Carrying a lower bound's operators from one molecule to another: the π electrons of glyoxylic acid with its C2–C3 bond stretched to 1.70 Å

Glyoxylic acid (C₂H₂O₃, SMILES O=CC(=O)O, with its heavy atoms numbered from the left), with its C2–C3 bond stretched from 1.53 to 1.70 Å. Bond lengths in Å: O1–C2 1.19; C3–O4 1.20. We keep 6 electrons in 5 localized RHF/6-31G orbitals, and freeze the other 32. Filled in the mean field: 1 = p(O5), 2 = π(C3–O4), 3 = π(O1–C2). Empty: 4 = π*(O1–C2), 5 = π*(C3–O4).

Let a_p and b_p remove an up and a down electron from orbital p, and E_pq = a_p†a_q + b_p†b_q. Then H = Σ h_pq E_pq + ½ Σ (pq|rs) (E_pq E_rs − δ_qr E_ps) is defined by these rounded integrals, with h_pq = h_qp and (pq|rs) = (qp|rs) = (rs|pq). Any others are set to zero. That can drop small repulsion integrals, apart from their mean field, which we add to h. With that and the rounding, this H is only a model of the active space. Energies are in millihartree.
h11 = −2229, h22 = −2064, h33 = −1877, h44 = −1534, h55 = −1775, h12 = −78, h13 = −16, h15 = 15, h23 = −25, h24 = −9, h25 = −63, h34 = −3, h35 = −26, h45 = 48
(11|11) = 716, (11|22) = 271, (11|33) = 189, (11|44) = 196, (11|55) = 370, (22|22) = 595, (22|33) = 181, (22|44) = 203, (22|55) = 508, (33|33) = 564, (33|44) = 536, (33|55) = 210, (44|44) = 565, (44|55) = 235, (55|55) = 547
(12|12) = 9, (15|15) = 57, (24|24) = 3, (25|25) = 148, (34|34) = 171, (35|35) = 4, (45|45) = 3
(11|14) = 8, (11|15) = −119, (11|23) = 5, (11|24) = 6, (11|25) = 58, (11|34) = −12, (11|35) = 11, (11|45) = 4, (22|12) = −15, (22|13) = 5, (22|15) = 60, (22|24) = 26, (22|25) = −102, (22|34) = −30, (22|35) = 19, (33|12) = 8, (33|13) = −6, (33|14) = −6, (33|15) = 8, (33|23) = −7, (33|24) = −20, (33|25) = 29, (33|34) = 88, (33|35) = −25, (44|12) = 9, (44|13) = −4, (44|14) = −5, (44|15) = 13, (44|24) = −20, (44|25) = 32, (44|34) = 8, (44|35) = −22, (44|45) = 6, (55|12) = 11, (55|13) = 5, (55|14) = 4, (55|15) = 46, (55|23) = 6, (55|24) = 20, (55|25) = 19, (55|34) = −34, (55|35) = 21, (55|45) = 8
(12|15) = 8, (12|25) = 33, (12|45) = 3, (13|34) = −4, (14|25) = 3, (14|34) = −3, (15|24) = 3, (15|25) = −4, (15|34) = −6, (15|35) = 3, (23|25) = 8, (23|34) = −11, (24|25) = −7, (24|34) = −3, (25|34) = −5, (25|45) = 11, (34|35) = −7, (34|45) = −12

E₀ is the lowest energy of this finite-basis H for 6 electrons with total spin 0. ⟨H⟩ is linear in the moments γ_pq = ⟨E_pq⟩ and Γ(pq|rs) = ⟨E_pq E_rs⟩ − δ_qr γ_ps, the spin-free one- and two-electron reduced density matrices (RDMs). As H is real, we can take the state to be real, with γ_pq = γ_qp and Γ(pq|rs) = Γ(rs|pq) = Γ(qp|sr). Minimizing ⟨H⟩ over all values of the moments that meet a chosen set of necessary conditions is a semidefinite program, and gives a lower bound (the variational 2-RDM method, or bootstrap).

Our operators are the excitations E_pq, the triplet excitations M_pq = √6 b_p†a_q, the singlet pairs S_pq = b_q a_p + b_p a_q, the triplet pairs T_pq = √6 a_q a_p, the hole pairs S† and T†, and c_p = √2 a_p and c†. The square roots only clear fractions. Averaging a state over all directions of its spin leaves γ and Γ unchanged, so we always do so, for trial states too. Then γ and Γ determine the averages of our operators' products. Normal ordering gives
⟨E_pq†E_rs⟩ = δ_pr γ_qs + Γ(qp|rs)
⟨T_pq†T_rs⟩ = Γ(pr|qs) − Γ(ps|qr)
For holes, add 2δ_pq w_rs + 2δ_rs w_pq − δ_ps w_rq − δ_rq w_ps to each Γ(pq|rs), where w = δ − γ.

The N-representability conditions that we impose are:
- Sum rules, two for the number of electrons and one for the total spin: Σ γ_pp = 6, Σ_r Γ(pq|rr) = 5γ_pq and Σ_r Γ(pr|rq) = −γ_pq.
- Box bounds: 0 ≤ γ_pp ≤ 2, 0 ≤ Γ(pp|qq) ≤ 4, and any other γ is within ±1 and Γ within ±2.
- ⟨A†A⟩ ≥ 0 for each single operator A above.
- The square O†O has ⟨O†O⟩ ≥ 0 for every real combination O of the operators in a chosen basis, so that their moment matrix ⟨A†B⟩ is positive semidefinite. It has a block for each type of operator, and the constant 1 counts as type E. Complete blocks give the P (S, T), Q (S†, T†) and G (E, M) conditions.

This H is small enough to diagonalize, so we do that first. To make a trial state, we take the main kets of the exact lowest state, and optimize and round their amplitudes. This trial state, which we don't normalize, gives an upper bound. In its kets, pq creates the singlet pair a_p†b_q† + a_q†b_p†, and pp creates a_p†b_p†.
ψ = 500|11 22 33⟩ − 107|11 22 44⟩ − 82|11 33 55⟩ − 19|22 33 55⟩ + 17|11 44 55⟩ + 16|11 25 33⟩ − 15|11 22 34⟩ + 10|11 22 45⟩ + 8|11 33 45⟩ − 8|12 33 55⟩ + 4|22 44 55⟩ − 3|11 23 44⟩ − 3|11 25 44⟩ + 3|12 33 45⟩ − 2|11 22 55⟩ − 2|11 24 55⟩ + 2|11 34 55⟩ + 2|11 35 44⟩ − 2|13 22 44⟩ + 2|15 22 34⟩ + |12 44 55⟩ + |13 22 55⟩
Its energy is U ≈ −7983.006, and its correlation energy, counted from its first ket, is 64. The orbitals hold 2.00, 1.94, 1.91, 0.09 and 0.06 electrons. By the gap we mean U minus the lower bound, and by a gain or loss a rise or fall of the lower bound. We also solve with complete blocks beforehand, and use that bound and E₀ to judge our progress and decide when to stop.

We start from 47 operators, and add 10 by a quick search that, after each solve, takes the candidate with the highest estimated gain per operator. That gives this basis:
Complete blocks: c, c†
Block E: 1, E11, E13, E15, E22, E25, E33, E34, E43, E44, E45, E52, E55
Block M: M11, M14, M22, M23, M24, M25, M33, M34, M35, M43, M44, M52, M55
Block S: S11, S22, S25, S33, S34, S44, S55
Block S†: all but S13†, S14†, S23†, S24†, S35† and S45†
Block T: T25, T34, T45
Block T†: T25†, T34†
The bound is then −8156.8.

At each step we look for single operators or small groups that would rule out the current minimizer, and shortlist them, mainly by cheap estimates that use ψ. We try each candidate by solving again, and keep the one that raises the bound most per operator. Those that we show or work through are picked afterwards: the winner, and a sample that favours large gains and violations. Choices are made before rounding, and ties or very near ties are broken arbitrarily. Gains, losses and computed bounds follow from the rounded gaps, so a very small gain or loss shows as zero. Moments, matrix entries, weights and other diagnostics are each rounded from unrounded values, so they can disagree in the last digits, or show as zero when small. Numbers are computed in floating point unless they are called proved. Proved bounds are rounded outwards, and the windows between them come from the printed numbers, as do percentages. By the minimizer we mean the optimal moments, taken near their analytic centre if they aren't unique.

The dual solution is a certificate: it writes ⟨H⟩ as the bound plus nonnegative terms, such as weighted squares. A term's slack is its value in ψ, so the slacks add up to the gap and show where the bound, or ψ, falls short. In a tight certificate, an operator's square can therefore have a large weight only if the operator nearly annihilates ψ. A certificate's split into squares isn't unique, so squares that we quote in different places can come from different splits.

Step 1. The gap is 173.8. We try 51 candidates.
Slack in each block or other part of the certificate, leaving out any that rounds to zero: box bounds 92, E 26, M 29, S 6, S† 8, c 10, c† 3.
Terms with most slack, taking at most one from each block: 15(2 + Γ(11|24)) has 30; the square of M23 + 0.31 M35 + 0.28 M43 + 0.16 M14 + … with weight 33 has 23; the square of E25 + 0.81 E45 + 0.58 E52 − 0.31 E34 + … with weight 32 has 12.
The off-diagonal moments that lower the minimizer's energy most, relative to ψ, are Γ(24|33) = 1.06 (0.00 in ψ; coefficient −40 in ⟨H⟩, counting every term with this moment), Γ(25|25) = −0.56 (−0.32 in ψ; coefficient 148 in ⟨H⟩), Γ(22|25) = 0.23 (0.06 in ψ; coefficient −204 in ⟨H⟩) and Γ(11|24) = −2 (0.00 in ψ; coefficient 12 in ⟨H⟩).
As a check, we then solve for each operator not yet in block E, with these gains: E12 → 7.9; E14 → 28.8; E21 → 18.4; E23 → 3.7; E24 → 74.1; E31 → 3.8; E32 → 48.9; E35 → 25.2; E41 → 15.3; E42 → 50.6; E51 → 2.3; E53 → 16.3; E54 → 32.6.
And for each not yet in block M: M12 → 48.5; M13 → 19.1; M15 → 41.7; M21 → 13.1; M31 → 17.6; M32 → 55.6; M41 → 0.7; M42 → 11.5; M45 → 26.7; M51 → 16.2; M53 → 2.0; M54 → 24.8.
And for each not yet in block S: S12 → 0.3; S13 → 14.1; S14 → 26.3; S15 → 5.4; S23 → 4.7; S24 → 17.8; S35 → 3.3; S45 → 16.7.
And for each not yet in block T†: T12† → 2.3; T13† → 3.3; T14† → 3.7; T15† → 5.6; T23† → 49.5; T24† → 2.2; T35† → 2.1; T45† → 0.7.
The best of these is also the best of our candidates. We keep E24, which moves an electron from π*(O1–C2) to π(C3–O4). Since E24 puts an electron into the nearly full π(C3–O4), it nearly annihilates ψ, and its square averages to only 0.0030 there. The new certificate has E24 in the square of E44 + 0.98 E33 − 0.43 E24 − 1.16 + …, with weight 52.

In tables, O combines the new operators, and perhaps some already in the basis, so that its square has a negative average at the minimizer.

Steps 2 to 17, showing only what we keep:
step | gap | add | O | ⟨O†O⟩ | in ψ | gain
2 | 99.7 | M15 | M15 − M24 | −7.5 | 0.01 | 32.9
3 | 66.8 | E14 | E14 + E25 | −3.8 | 0.06 | 19.8
4 | 47.0 | E54 | E54 + 0.6 E25 + 0.6 E55 | −0.41 | 0.12 | 15.3
5 | 31.7 | E53 | E15 + 0.6 E53 | −1.7 | 0.67 | 13.8
6 | 17.85 | E35 | E15 + E35 − 0.4 E33 + 0.3 E22 | −0.15 | 0.076 | 7.50
7 | 10.35 | E42 | E15 − E34 − 0.3 E43 + 0.2 E42 | −0.054 | 0.087 | 3.51
8 | 6.84 | E32 | E25 + 0.7 E32 + 0.2 E52 | −0.13 | 0.050 | 1.50
9 | 5.34 | E51 | E15 − 0.9 E34 − 0.25 E43 + 0.1 E51 + 0.06 E53 − 0.04 E33 | −0.018 | 0.015 | 1.47
10 | 3.87 | S45† | S12† − 0.8 S22† − 0.15 S55† + 0.1 S45† | −0.032 | 0.0073 | 0.92
11 | 2.953 | E12 | E12 + 0.5 E32 | −0.021 | 0.025 | 0.591
12 | 2.362 | E21 | E12 − 0.7 E35 − 0.5 E21 − 0.2 E11 + 0.2 E22 | −0.012 | 0.0080 | 0.392
13 | 1.970 | E23 | E12 + 0.7 E23 | −0.060 | 0.031 | 0.400
14 | 1.570 | E41 | E34 − 0.84 E25 + 0.22 E43 − 0.15 E52 + 0.06 E33 − 0.04 E41 | −0.0015 | 0.0037 | 0.223
15 | 1.347 | S13† | S13† + 0.8 S22† + 0.15 S55† | −0.019 | 0.0030 | 0.138
16 | 1.209 | S24† | S25† − 0.6 S22† − 0.3 S24† − 0.06 S55† | −0.0025 | 0.0025 | 0.142
17 | 1.067 | T35† | T34† − 0.1 T35† | −0.0035 | 0.00016 | 0.120

With 17 operators added, the gap is 0.947. We stop here, and accept this gap against the 0.272 that complete blocks would leave. We try removing each operator in turn, and drop 18 that add little. We keep these, with a gap of 0.969:
Block E: all but E11 and E31
Block M: M14, M15, M22, M24, M25, M33, M34, M35, M43, M44, M52, M55
Block S: S22, S25, S33, S34, S44, S55
Block S†: all but S14†, S23† and S35†
Block T†: T34†, T35†

The sum-of-squares certificate for the conditions that we chose, rounded to rational numbers and verified in exact arithmetic, proves E₀ ≥ −7983.976. These are some of its main squares:
weight | operator | slack
239 | E34 + 0.21 E43 + 0.1 E33 − 0.09 E55 + … | 0.11
177 | E25 + 0.16 E52 + 0.15 E12 + 0.22 + … | 0.07
169 | E44 + 0.98 E33 − 0.35 E55 − 1.28 + … | 0.22
98 | S22† − 0.57 S25† − 0.36 S12† + 0.15 S55† + … | 0.03
To see why E34 and E43 go together, note that E34|11 22 44⟩ = E43|11 22 33⟩. These kets have amplitudes −107 and 500 in ψ, so they cancel in E34 + 0.21 E43. Its square averages to 0.0046 in ψ, against 0.091 for E34 alone.
Note that E25|11 33 55⟩ = E52|11 22 33⟩. These kets have amplitudes −82 and 500 in ψ, so they cancel in E25 + 0.16 E52. Its square averages to 0.0052 in ψ, against 0.057 for E25 alone.
The sum E33 + E44 counts the electrons in π(O1–C2) and π*(O1–C2) together, and that number fluctuates much less than its parts: its variance is 0.0016 in ψ, against 0.17 for E44 alone.

With the trial state, we have proved −7983.976 ≤ E₀ ≤ −7983.006, a window of 0.970, or 1.5% of ψ's correlation energy. Our earlier diagonalization gave E₀ ≈ −7983.097, so the lower bound is off by 0.879 and the upper by 0.091.

The next molecule: Zn(NH₃)₂(CN)₂, tetrahedral at the metal, with its C12–N13 bond stretched from 1.17 to 1.60 Å. We keep 6 electrons in 5 localized RHF/6-31G orbitals, and freeze the other 70. Filled in the mean field: 1 = s(N13), 2 = πz(C12–N13), 3 = π(C12–N13). Empty: 4 = π*(C12–N13), 5 = πz*(C12–N13). We choose molecules whose active orbitals, when localized, have the same pattern of σ and π bonds, if any. We number each one's orbitals to match the last as well as we can, by their integrals and mean-field density, and carry each operator over by those numbers. H now has these integrals:
h11 = −3212, h22 = −2265, h33 = −2598, h44 = −2080, h55 = −2425, h13 = −2, h25 = 470, h34 = 387
(11|11) = 737, (11|22) = 397, (11|33) = 532, (11|44) = 379, (11|55) = 518, (22|22) = 422, (22|33) = 395, (22|44) = 422, (22|55) = 451, (33|33) = 503, (33|44) = 425, (33|55) = 462, (44|44) = 533, (44|55) = 449, (55|55) = 528
(12|12) = 42, (13|13) = 83, (14|14) = 37, (15|15) = 79, (23|23) = 15, (24|24) = 15, (25|25) = 160, (34|34) = 130, (35|35) = 17, (45|45) = 18
(11|13) = −2, (11|25) = −185, (11|34) = −173, (22|25) = 7, (33|25) = −85, (33|34) = −93, (44|25) = 50, (44|34) = 51, (55|25) = −56, (55|34) = −48
(12|15) = −57, (13|14) = −54, (23|24) = 2, (23|35) = −9, (23|45) = 14, (24|35) = 12, (24|45) = 7, (25|34) = 118, (35|45) = −4

As before, we first diagonalize H, solve with complete blocks, and make a trial state:
ψ = 100|11 22 33⟩ − 22|11 33 55⟩ − 20|11 22 44⟩ + 19|11 22 34⟩ − 15|11 25 33⟩ − 10|11 25 34⟩ + 10|11 44 55⟩ + 8|11 23 45⟩ − 4|22 33 55⟩ + 3|11 25 44⟩ − 3|22 33 44⟩ + |25 33 44⟩
Its energy is U ≈ −9602.620, and its correlation energy, counted from its first ket, is 131. The orbitals hold 2.00, 1.80, 1.79, 0.21 and 0.20 electrons.

With the same 56 operators, the bound is −9614.55 and the gap is 11.93. This is what removing some of them would lose, for the last H and for this one:
operator | loss before | loss now
E23 | 0.241 | 0.57
E32 | 1.381 | 0.43
M25 | 0.425 | 5.67
M34 | 0.420 | 7.34
S15† | 0.885 | 0.21
S22† | 1.411 | 3.76

We add nothing here, and accept this gap against the 9.88 that complete blocks would leave. We try removing each operator in turn, and drop 15 that add little. We keep these, with a gap of 12.54:
Block E: all but E11, E12, E14, E15, E21, E31, E41 and E51
Block M: M22, M24, M25, M33, M34, M35, M43, M44, M52, M55
Block S: S22, S33, S44, S55
Block S†: all but S13†, S14†, S23†, S24†, S35† and S45†

The sum-of-squares certificate for the conditions that we chose, rounded to rational numbers and verified in exact arithmetic, proves E₀ ≥ −9615.17. These are some of its main squares:
weight | operator | slack
159 | E25 + 0.78 E44 + 0.67 E34 − 1.53 + … | 5.5
159 | M55 + 0.96 M44 + 0.91 M22 + 0.9 M33 + … | 0.2
70 | E34 + 0.61 E44 + 0.59 E22 − 1.75 + … | 1.6
23 | E54 + 0.99 E23 − 0.32 E53 + 0.25 E45 + … | 0.1

With the trial state, we have proved −9615.17 ≤ E₀ ≤ −9602.62, a window of 12.55, or 10% of ψ's correlation energy. Our earlier diagonalization gave E₀ ≈ −9603.72, so the lower bound is off by 11.45 and the upper by 1.10.

The next molecule: Propiolic acid (C₃H₂O₂, SMILES C#CC(=O)O, with its heavy atoms numbered from the left), with its C1–C2 bond stretched from 1.20 to 1.40 Å. Bond lengths in Å: C3–O4 1.20. We keep 6 electrons in 5 localized RHF/6-31G orbitals, and freeze the other 30. Filled in the mean field: 1 = p(O5), 2 = π(C3–O4), 3 = π(C1–C2). Empty: 4 = π*(C1–C2), 5 = π*(C3–O4). H now has these integrals:
h11 = −2226, h22 = −2092, h33 = −1669, h44 = −1332, h55 = −1786, h12 = −76, h13 = −57, h14 = −26, h15 = 1, h23 = −113, h24 = −41, h25 = −66, h34 = 185, h35 = −94, h45 = 67
(11|11) = 722, (11|22) = 266, (11|33) = 196, (11|44) = 182, (11|55) = 358, (22|22) = 593, (22|33) = 214, (22|44) = 200, (22|55) = 498, (33|33) = 435, (33|44) = 446, (33|55) = 259, (44|44) = 496, (44|55) = 237, (55|55) = 536
(12|12) = 8, (15|15) = 50, (23|23) = 8, (24|24) = 9, (25|25) = 143, (34|34) = 136, (35|35) = 24, (45|45) = 10
(11|14) = 26, (11|15) = −114, (11|23) = 20, (11|24) = 8, (11|25) = 54, (11|34) = −37, (11|35) = 29, (22|12) = −16, (22|13) = 13, (22|15) = 55, (22|23) = 19, (22|24) = 45, (22|25) = −105, (22|34) = −42, (22|35) = 46, (22|45) = −17, (33|12) = 10, (33|13) = −8, (33|15) = 17, (33|23) = −11, (33|24) = −18, (33|25) = 37, (33|34) = −27, (33|35) = −40, (33|45) = 26, (44|12) = 9, (44|13) = −11, (44|14) = −10, (44|15) = 14, (44|23) = −19, (44|24) = −26, (44|25) = 30, (44|34) = 20, (44|35) = −45, (44|45) = 21, (55|12) = 9, (55|13) = 16, (55|15) = 43, (55|23) = 33, (55|24) = 29, (55|25) = 20, (55|34) = −61, (55|35) = 54
(12|25) = 30, (14|34) = −8, (23|25) = 17, (23|34) = −16, (23|35) = 11, (24|25) = −18, (24|34) = −15, (25|34) = −11, (25|35) = 10, (25|45) = 16, (34|45) = −24, (35|45) = −8

As before, we first diagonalize H, solve with complete blocks, and make a trial state:
ψ = 500|11 22 33⟩ − 114|11 22 44⟩ − 80|11 33 55⟩ − 20|11 23 44⟩ + 20|11 25 33⟩ + 19|11 33 45⟩ + 18|11 44 55⟩ + 16|11 22 34⟩ − 16|22 33 55⟩ + 10|11 22 45⟩ − 9|11 22 35⟩ − 8|13 22 44⟩ − 7|11 22 55⟩ − 7|11 24 33⟩ − 7|11 33 44⟩ − 6|11 24 35⟩ − 5|11 25 44⟩ − 5|12 33 55⟩ + 4|11 23 55⟩ − 4|11 34 55⟩ + 4|11 35 44⟩ + 3|22 44 55⟩ − 2|11 24 55⟩ + |12 35 44⟩ + |13 44 55⟩
Its energy is U ≈ −7611.112, and its correlation energy, counted from its first ket, is 59. The orbitals hold 2.00, 1.94, 1.89, 0.11 and 0.06 electrons.

With the same 41 operators, the bound is −8096 and the gap is 485. This is what removing some of them would lose, for the last H and for this one:
operator | loss before | loss now
E22 | 564 | 51
E34 | 281.7 | 50
E35 | 0.90 | 81
M24 | 1.03 | 1
M35 | 1.03 | 2
S55 | 0.82 | 3
S25† | 230.6 | 247
S34† | 215.3 | 1
S55† | 158.1 | 179

Step 1. The gap is 485. We try 43 candidates, and show 6.
Off the diagonal, the energy is lowered most by Γ(15|22) = −2 (0.00 in ψ; coefficient 110 in ⟨H⟩), γ12 = 1.00 (0.00 in ψ; coefficient −152 in ⟨H⟩) and Γ(11|14) = −2 (0.00 in ψ; coefficient 52 in ⟨H⟩).
add | O | ⟨O†O⟩ | in ψ | gain
E12 | E12 − E55 | −3.8 | 0.10 | 172
E14 | E14 + E24 | −4.0 | 0.01 | 326
E51 | E55 + 0.7 E51 | −1.9 | 1.1 | 55
M14 | M14 + M44 | −12 | <0.1 | 255
M15 | M15 + M44 | −11 | <0.1 | 154
S14† | S11† + S14† | −12 | <0.1 | 205
We keep E14, which moves an electron from π*(C1–C2) to p(O5). Since E14 puts an electron into the nearly full p(O5), it nearly annihilates ψ, and its square averages to only 0.0006 there. The new certificate has E14 in the square of E14 − 0.51 E44 − 0.11 E34 + 1.47 + …, with weight 71, and its cross terms with E14 supply all of the coefficient −16 of Γ(14|43) in ⟨H⟩.

Step 2. The gap is 159.2. We try 43 candidates, and show 10.
Slack by part: box bounds 124, E 27, S† 8.
Terms with most slack: 32(2 − Γ(12|55)) has 65; 21(2 + Γ(15|22)) has 43.
(a) The minimizer has Γ(12|55) = 2 (0.01 in ψ; coefficient 18 in ⟨H⟩) and Γ(15|52) = −1.49 (0.00 in ψ; coefficient 0 in ⟨H⟩). For A = T15† and B = T25†,
⟨A†A⟩ = 6 − 3γ11 − 3γ55 + Γ(11|55) − Γ(15|51) = 0.14
⟨A†B⟩ = −3γ12 + Γ(12|55) − Γ(15|52) = 2.00, ⟨B†B⟩ = 6 − 3γ22 − 3γ55 + Γ(22|55) − Γ(25|52) = 0.01
So O = A − B has ⟨O†O⟩ = −3.9, against 0.01 in ψ.
Adding T15† and T25† would constrain Γ(12|55), whose box-bound term has slack 65. They gain 62.7.
(b) The minimizer has Γ(12|55) = 2 (0.01 in ψ; coefficient 18 in ⟨H⟩), Γ(15|52) = −1.49 (0.00 in ψ; coefficient 0 in ⟨H⟩), Γ(11|55) = 0.19, Γ(15|51) = −0.09, Γ(22|55) = 0.10 and Γ(25|52) = −0.04. For O = T15 − T25,
⟨O†O⟩ = [Γ(11|55) − Γ(15|51)] + [Γ(22|55) − Γ(25|52)] − 2[Γ(12|55) − Γ(15|52)] = 0.28 + 0.14 − 6.98 = −6.56, against 0.17 in ψ.
Adding T15 and T25 would constrain Γ(12|55), whose box-bound term has slack 65. They gain 60.7.
(c) The minimizer has Γ(15|44) = 2 (0.00 in ψ; coefficient 28 in ⟨H⟩), γ44 = 0.18, γ55 = 0.11 and Γ(44|44) = 0.16. For O = E15 − 0.9 E44,
⟨O†O⟩ = [γ55 + Γ(15|51)] + 0.81[γ44 + Γ(44|44)] − 1.8Γ(15|44) = 0.02 + 0.28 − 3.60 = −3.30, against 0.18 in ψ.
Adding E15 would constrain Γ(15|22) and Γ(15|44), whose box-bound terms have slack 43 + 12 = 55. It gains 128.4.
Gains from other candidates: E12 → 111.1; E21 → 108.3; M12 → 101.1; M15 → 123.6; M21 → 105.0; S13† → 14.5; T12, T15 and T25 → 93.8.
We keep E15, which moves an electron from π*(C3–O4) to p(O5).

Steps 3 to 10, showing only what we keep:
step | gap | add | O | ⟨O†O⟩ | in ψ | gain
3 | 30.8 | E12 | E12 − 0.9 E44 | −3.4 | 0.18 | 18.9
4 | 11.85 | S45† | S22† − 0.2 S45† + 0.2 S55† | −0.040 | 0.036 | 2.19
5 | 9.66 | M32 | M22 − M33 + 0.7 M32 | −0.22 | 0.057 | 1.62
6 | 8.04 | E41 | E34 + 0.24 E43 − 0.1 E41 − 0.05 E42 − 0.03 E33 | −0.0064 | 0.016 | 0.86
7 | 7.18 | E21 | E12 − 0.6 E25 − 0.5 E21 − 0.1 E52 | −0.0080 | 0.012 | 0.83
8 | 6.35 | M45 | M55 − 0.7 M45 | −0.065 | 0.054 | 0.75
9 | 5.60 | S24† | S25† − 0.5 S24† − 0.3 S22† | −0.010 | 0.0051 | 0.45
10 | 5.15 | M42 | M25 + M34 + 0.4 M35 − 0.24 M43 − 0.2 M52 + 0.1 M42 | −0.020 | 0.012 | 0.40

With 10 operators added, the gap is 4.75. We stop here to keep the program small. We try removing each operator in turn, but drop none.

The sum-of-squares certificate for the conditions that we chose, rounded to rational numbers and verified in exact arithmetic, proves E₀ ≥ −7615.87. These are some of its main squares:
weight | operator | slack
186 | E34 + 0.24 E43 + 0.24 E44 − 0.22 + … | 0.51
147 | E44 + 0.86 E33 − 0.51 E35 − 1.25 + … | 0.77
112 | S25† − 0.83 S22† − 0.25 S24† − 0.2 S15† + … | 0.12
38 | M25 + 0.54 M55 + 0.27 M33 + 0.21 M44 + … | 0.12
Note that E34|11 22 44⟩ = E43|11 22 33⟩. These kets have amplitudes −114 and 500 in ψ, so they cancel in E34 + 0.23 E43. Its square averages to 0.0090 in ψ, against 0.11 for E34 alone.

With the trial state, we have proved −7615.87 ≤ E₀ ≤ −7611.11, a window of 4.76, or 8.1% of ψ's correlation energy. Our earlier diagonalization gave E₀ ≈ −7611.28, so the lower bound is off by 4.59 and the upper by 0.17.

Here is a summary, with the gap that each H has if we give it the final basis, or complete blocks:
molecule | gap at first | added | dropped | kept | gap then | with the final basis | with complete blocks
1 | 173.8 | 17 | 18 | 56 | 0.969 | 2.434 | 0.272
2 | 11.93 | 0 | 15 | 41 | 12.54 | 11.05 | 9.88
3 | 485 | 10 | 0 | 51 | 4.75 | 4.75 | 1.180